Weighted Anderson clusters for the spin-(1, ½) Heisenberg comb

Each cell n ∈ ℤ has spins aₙ and bₙ of lengths 1 and ½ (ħ = 1), and

H = Σₙ [aₙ·aₙ₊₁ + aₙ·bₙ].

Bound the ground-state energy per cell, e, by sharing each coupling among its copies in a finite cluster, equally and then optimally.

Gaps and percentage ranges come from the printed, rounded bounds, and the ranges are rounded outwards (lower ends down, upper ends up).

If the translates of K add up to H, then e is at least K's lowest level. All bounds are verified and rounded outwards. On the consecutive sites a₁, b₁, a₂, equal shares give

K = a₁·a₂ + a₁·b₁.

For total spin ½, with a₁ + b₁ of length ½ or 3/2, the matrix is [[−7/3, −√2/3], [−√2/3, −7/6]]. The sectors of K begin at −2.5 for total spin ½ (2 multiplets), −1 for 3/2 (2) and 1.5 for 5/2 (1). So e ≥ −2.5.

On the consecutive sites a₁, b₁, a₂, b₂, a₃ (written a₁…a₃), equal shares give

K = (1/2) (a₁·a₂ + a₂·a₃ + a₁·b₁ + a₂·b₂).

The sectors of K begin at −1.707 for total spin 0 (4 multiplets), −2.182004 for 1 (9), −1.585 for 2 (8), −0.300 for 3 (4) and 1.5 for 4 (1). So e ≥ −2.183.

The lowest multiplet has ⟨a₁·a₂⟩ = −1.27 and ⟨a₂·a₃⟩ = −1.43; ⟨a₁·b₁⟩ = −0.94 and ⟨a₂·b₂⟩ = −0.72. To first order, moving part of a positive coupling to a copy with a higher mean raises the level. Optimizing and rounding gives

K = 0.5 a₁·a₂ + 0.5 a₂·a₃ + 0.2 a₁·b₁ + 0.8 a₂·b₂.

The sectors of K begin at −1.636 for total spin 0, −2.1433 for 1, −1.898 for 2, −0.509 for 3 and 1.5 for 4. So e ≥ −2.144. This cluster's −2.142 in the table below uses the shares before rounding.

Matrix-product states of bond dimension χ give e ≤ −1.927 (χ = 2), −1.991 (χ = 4), −2.017 (χ = 8), −2.021 (χ = 16) and −2.022 (χ = 32 to 48). For 10 of the 16 clusters tried, picked by their results, the table has the lower bound with equal shares, that level's total spin, and the bound with optimized shares. A gap is the distance to −2.022 as a fraction of |e| ≈ 2.022.

cluster | spins | states | equal shares | total spin | gap | optimized | gap | time
a₁b₁a₂ | 3 | 18 | −2.5 | ½ | 24% | −2.5 | 24% | 0.01 s
a₁…b₂ | 4 | 36 | −2.5 | 0 | 24% | −2.5 | 24% | 0.01 s
a₁…a₃ | 5 | 108 | −2.183 | 1 | 8.0% | −2.142 | 5.9% | 0.02 s
a₁…b₃ | 6 | 216 | −2.201 | ½ | 8.9% | −2.139 | 5.8% | 0.04 s
a₁…a₄ | 7 | 648 | −2.170 | ½ | 7.3% | −2.115 | 4.6% | 0.1 s
a₁…b₄ | 8 | 1296 | −2.178 | 0 | 7.7% | −2.115 | 4.6% | 0.2 s
b₁…b₅ | 9 | 2592 | −2.178 | ½ | 7.7% | −2.115 | 4.6% | 0.4 s
a₁…a₅ | 9 | 3888 | −2.115 | 1 | 4.6% | −2.070 | 2.4% | 0.5 s
a₁…b₅ | 10 | 7776 | −2.121 | ½ | 4.9% | −2.069 | 2.3% | 0.4 s
b₁…b₆ | 11 | 15552 | −2.121 | degenerate | 4.9% | −2.069 | 2.3% | 2 s

So −2.069 ≤ e ≤ −2.022. The lower bound comes from the row a₁…b₅, whose shares are listed below. The cluster b₁…b₅, which cuts a₁·a₂, a₁·b₁ on the left and a₅·a₆ on the right, leaves an optimized gap of 0.093, which is 1.9 times the 0.048 of a₁…a₅, which cuts a₀·a₁ on the left and a₅·a₆, a₅·b₅ on the right. On a₁…b₄ optimizing gains 0.063. With the rest kept equal, reweighting aₙ·aₙ₊₁ alone recovers 22% of the unrounded gain; aₙ·bₙ alone, 45% (separate gains need not add up).

On a₁…b₅, the rounded shares below, listed from left to right, prove e ≥ −2.069. At the optimum, some state of the lowest level gives all copies of a term one mean. The means are uncertified.

term | copies' means at equal shares | new shares | common mean at the optimum | trial state
aₙ·aₙ₊₁ | −1.39, −1.19, −1.19, −1.39 | 0.16, 0.34, 0.34, 0.16 | −1.235 | −1.184
aₙ·bₙ | −0.93, −0.74, −0.82, −0.74, −0.93 | 0.03, 0.28, 0.38, 0.28, 0.03 | −0.834 | −0.838

The classical energy is −1.5, so fluctuations deepen it by 34.8 to 38.0%. Linear spin-wave theory gives −1.9745, above [−2.069, −2.022].

With coupling J on aₙ·bₙ, the cluster a₁…a₃ has these rounded best shares. The upper bounds use χ ≤ 16.

J | equal-share bound | shares of aₙ·aₙ₊₁ | aₙ·bₙ | e ≥ | e ≤
0.25 | −1.635 | 0.5, 0.5 | 0, 0.25 | −1.597 | −1.487
0.5 | −1.798 | 0.5, 0.5 | 0, 0.5 | −1.75 | −1.637
1.5 | −2.617 | 0.5, 0.5 | 0.25, 1.25 | −2.586 | −2.460
2 | −3.077 | 0.5, 0.5 | 0.5, 1.5 | −3.053 | −2.924